Saturation field of competing exchange on the simplex-decorated square lattice, J = (0.6, 1, −1)

Spins 1/2 sit on the infinite square lattice with every site replaced by a fully connected group of sites, one for each of its bonds. Its 2D cell has four sites (A1 to A4), and A2(0,−1) is A2 shifted by (0,−1) cells. Each cell's eight bonds form three symmetry classes:
class 1, J₁ = 0.6: A1–A3, A1–A4, A2–A3, A2–A4 (making squares)
class 2, J₂ = 1: A1–A2, A3–A4 (making dimers)
class 3, J₃ = −1: A1–A2(0,−1), A3–A4(1,0) (making dimers)
H = Σ J Sᵢ·Sⱼ − h Σ Sᶻᵢ counts each bond once, with ħ = 1. Bound h*, the least h at which the fully polarized state is a ground state.

Bounds are rounded outwards (lower ones down, upper ones up), and a tiny safety margin can shift even round values. Gaps come from the printed bounds.

Let p₁, p₂, p₃ average the singlet projector Π = 1/4 − S·S by class, and n average ν = 1/2 − Sᶻ. A cell's energy exceeds the polarized state's by −2.4 p₁ − 2p₂ + 2p₃ + 4hn. Since 0 ≤ Πᵢⱼ ≤ νᵢ + νⱼ, and the antiferromagnetic couplings sum to 2.2 at A1, h* ≤ 2.2.

Give a magnon, or one flipped spin, the amplitudes u = 1, −1, 0, 0 on A1, A2, A3, A4, changing sign with each step along the second axis. A bond's Π is then (Δu)²/2, and by class Σ(Δu)² is 4 × 1² = 4, 4 and 0. So h* ≥ (0.6 × 4 + 4)/(2 × 2) = 8/5 = 1.6.

A search for compact bound states of two, three or four magnons found none that beats one magnon.

Spread the coefficients of −2.4 p₁ − 2p₂ + 2p₃ + 4hn over a cluster to make an operator W, perhaps with added terms whose weights cancel over equivalent places. If W ≥ 0, then summing its symmetry copies shows that no state lies below the polarized one, so h* ≤ h. Here is one of 12 clusters tried with tuned weights, the best trade-off of bound and simplicity in its size range:
I, a class-2 bond with its four neighbours: A1, A2, A3, A4, A1(0,1), A2(0,−1)
The table has the best h at which a search by Newton's method certified each, to 0.001, with the number of free weights in brackets.
cluster | sites | equal weights | tuned weights | added pair terms | added three-site terms | gap relative to 1.600 | seconds
I | 6 | 2.401 | 1.601 (3) | 1.601 (5) | 1.601 (8) | 0.063% | 0.8

At h = 1.61, number the sites of I from 1 to 6 and share out these weights evenly:
Π, class 1, total −2.4: −2.4 over 1–3, 1–4, 2–3, 2–4
Π, class 2, total −2: −1 over 1–2; −1 over 3–4
Π, class 3, total 2: 2 over 1–6, 2–5
ν, total 6.44: 3.22 over 1, 2; 3.21 over 3, 4; 0.01 over 5, 6
With 1 to 6 flipped spins, W's lowest levels are 0.0050, 0.12, 0.39, 1.0, 3.2, 6.4. Interval Cholesky factorization proves W ≥ 0.0049 outside the polarized state, where it vanishes, so h* ≤ 1.61. The table's 1.601 comes from a separate certificate at that h, with the weights tuned to seven decimals.

The best upper bound is the table's entry for I with tuned weights, whose certificate isn't printed. So 1.600 ≤ h* ≤ 1.601. The two sides are only 0.001 apart.